The one-dimensional soft-Coulomb model of [He–Li–He]³⁺

Four electrons on a continuous line repel by w(r) = 1/√(r² + 1), in atomic units. Fixed nuclei of charges 2, 3 and 2 at x = −3, 1 and 3 attract each with v(x) = −2/√((x + 3)² + 1) − 3/√((x − 1)² + 1) − 2/√((x − 3)² + 1). E is the lowest singlet, and E′ the lowest triplet. Nuclear repulsion is not included.

Bounds, including those on v, orbital energies and Onsager's cost, are rounded outwards (lower ones down, upper ones up). Gaps and the percentage recovered come from the printed numbers.

Cutting the line at ±9 with Neumann conditions can only lower E, and v ≥ −0.867 outside. With one, two, three or four electrons out there, their repulsion dropped and the rest bounded as below, the energy is at least −9.099 − 0.867 = −9.966, −6.953 − 2 × 0.867 = −8.687, −3.844 − 3 × 0.867 = −6.445 or −4 × 0.867 = −3.468. So a lower bound for |x| < 9 holds on the whole line, up to −9.966.

At the nuclei, v(−3) = −2 − 3/√17 − 2/√37 = −3.056, v(1) = −2/√17 − 3 − 2/√5 = −4.379 and v(3) = −2/√37 − 3/√5 − 2 = −3.670. Inside the cuts, orbitals 1 to 5 have energies of at least −3.844, −3.093, −2.657, −2.354, −1.901. Dropping w gives E ≥ −2 × 3.844 − 2 × 3.093 = −13.874.

Onsager: w is positive definite, so the four electrons with countercharges 0.9, 1.7 and 1 at −3, 1 and 3 have energy ≥ 0, self-terms included. In place of their repulsion, v becomes −1.1/√((x + 3)² + 1) − 1.3/√((x − 1)² + 1) − 1/√((x − 3)² + 1), at a cost of ½(4 + 0.9² + 1.7² + 1²)w(0) + 1.7w(2) + 1.53w(4) + 0.9w(6) ≤ 5.630. The new levels inside the cuts give E ≥ −2 × 1.715 − 2 × 1.325 − 5.630 = −11.710, recovering 72% of w's effect (about 3.01).

A preliminary trial state gives E ≤ −10.86. Bazley's inequality w ≥ P[P(w + c)⁻¹P]⁻¹P − c holds for any projection P and shift c > 0. If P keeps the orbital products with energy under the cutoff −10.86 + 6c, all others stay at or above −10.86, and a finite matrix gives the bound. Projected singly, the pairs in the orbitals (1,1,2,2), even or odd under exchange, would trade means for harmonic means:
pair | number | ⟨w⟩ | 1/⟨1/(w + 0.1)⟩ − 0.1
(1,1) even | 1 | 0.762 | 0.708
(1,2) odd | 3 | 0.613 − 0.109 ≈ 0.504 | 0.463
(1,2) even | 1 | 0.613 + 0.109 ≈ 0.722 | 0.654
(2,2) even | 1 | 0.600 | 0.494
First order is about −13.874 + 0.762 + 3 × 0.504 + 0.722 + 0.600 ≈ −10.278. The cutoff −10.26 keeps 96 singlets and gives −10.875. The best trial state's main configurations in the first eight orbitals have these uncertified weights.
orbitals | energy | in that matrix's lowest state | in the best trial state
(1,1,2,3) | −2 × 3.844 − 3.093 − 2.657 = −13.438 | 0.6601 | 0.6582
(1,1,2,4) | −2 × 3.844 − 3.093 − 2.354 = −13.135 | 0.1594 | 0.1580
(1,1,2,2) | −2 × 3.844 − 2 × 3.093 = −13.874 | 0.0970 | 0.0969
(1,1,3,4) | −2 × 3.844 − 2.657 − 2.354 = −12.699 | 0.0171 | 0.0174
(1,1,3,5) | −2 × 3.844 − 2.657 − 1.901 = −12.246 | 0.0117 | 0.0122
(1,2,3,3) | −3.844 − 3.093 − 2 × 2.657 = −12.251 | 0.0092 | 0.0099
(1,1,2,5) | −2 × 3.844 − 3.093 − 1.901 = −12.682 | 0.0085 | 0.0081
all others | – | 0.0370 | 0.0393

Rayleigh–Ritz with walls at ±9 gives upper bounds, and gaps are relative to w's effect, 3.01.
c | cutoff | Neumann states | lower | upper | gap | time
0.1 | −10.26 | 96 | −10.875 | −10.862 | 0.43% | 0.11 s
0.3 | −9.06 | 259 | −10.8674 | −10.8630 | 0.15% | 0.21 s
0.7 | −6.66 | 1157 | −10.86442 | −10.86358 | 0.028% | 1.3 s
With fewer states, Neumann cuts at ±4 give −11.166 inside but only −12.280 outside, and walls there give −10.490. Neumann cuts at ±6 give −10.870 inside and −10.542 outside, and walls there give −10.859. Altogether −10.86442 ≤ E ≤ −10.86358.

The same method encloses the other state.
state | bound without w (inside the cuts) | main orbitals and weight | lower | upper | minus E
lowest triplet | −13.438 | (1,1,2,3), 78% | −10.84422 | −10.84333 | [0.01936, 0.02109]

Moving the three nuclei gives:
spacings | nuclear repulsion | that plus E | E′ − E (≥ 0 by Lieb–Mattis)
3, 1 | 6w(1) + 6w(3) + 4w(4) = 7.1101 | [−5.3003, −5.2991] | [0.1930, 0.1972]
3.5, 1.5 | 6w(1.5) + 6w(3.5) + 4w(5) = 5.7610 | [−5.8123, −5.8102] | [0.0734, 0.0779]
4, 2 | 6w(2) + 6w(4) + 4w(6) = 4.796091 | [−6.06833, −6.06748] | [0.01936, 0.02109]
4.5, 2.5 | 6w(2.5) + 6w(4.5) + 4w(7) = 4.0956 | [−6.2071, −6.2029] | [0, 0.0080]
5.5, 3.5 | 6w(3.5) + 6w(5.5) + 4w(9) = 3.1634 | [−6.3506, −6.3464] | [0, 0.0043]
The total falls at each step outwards.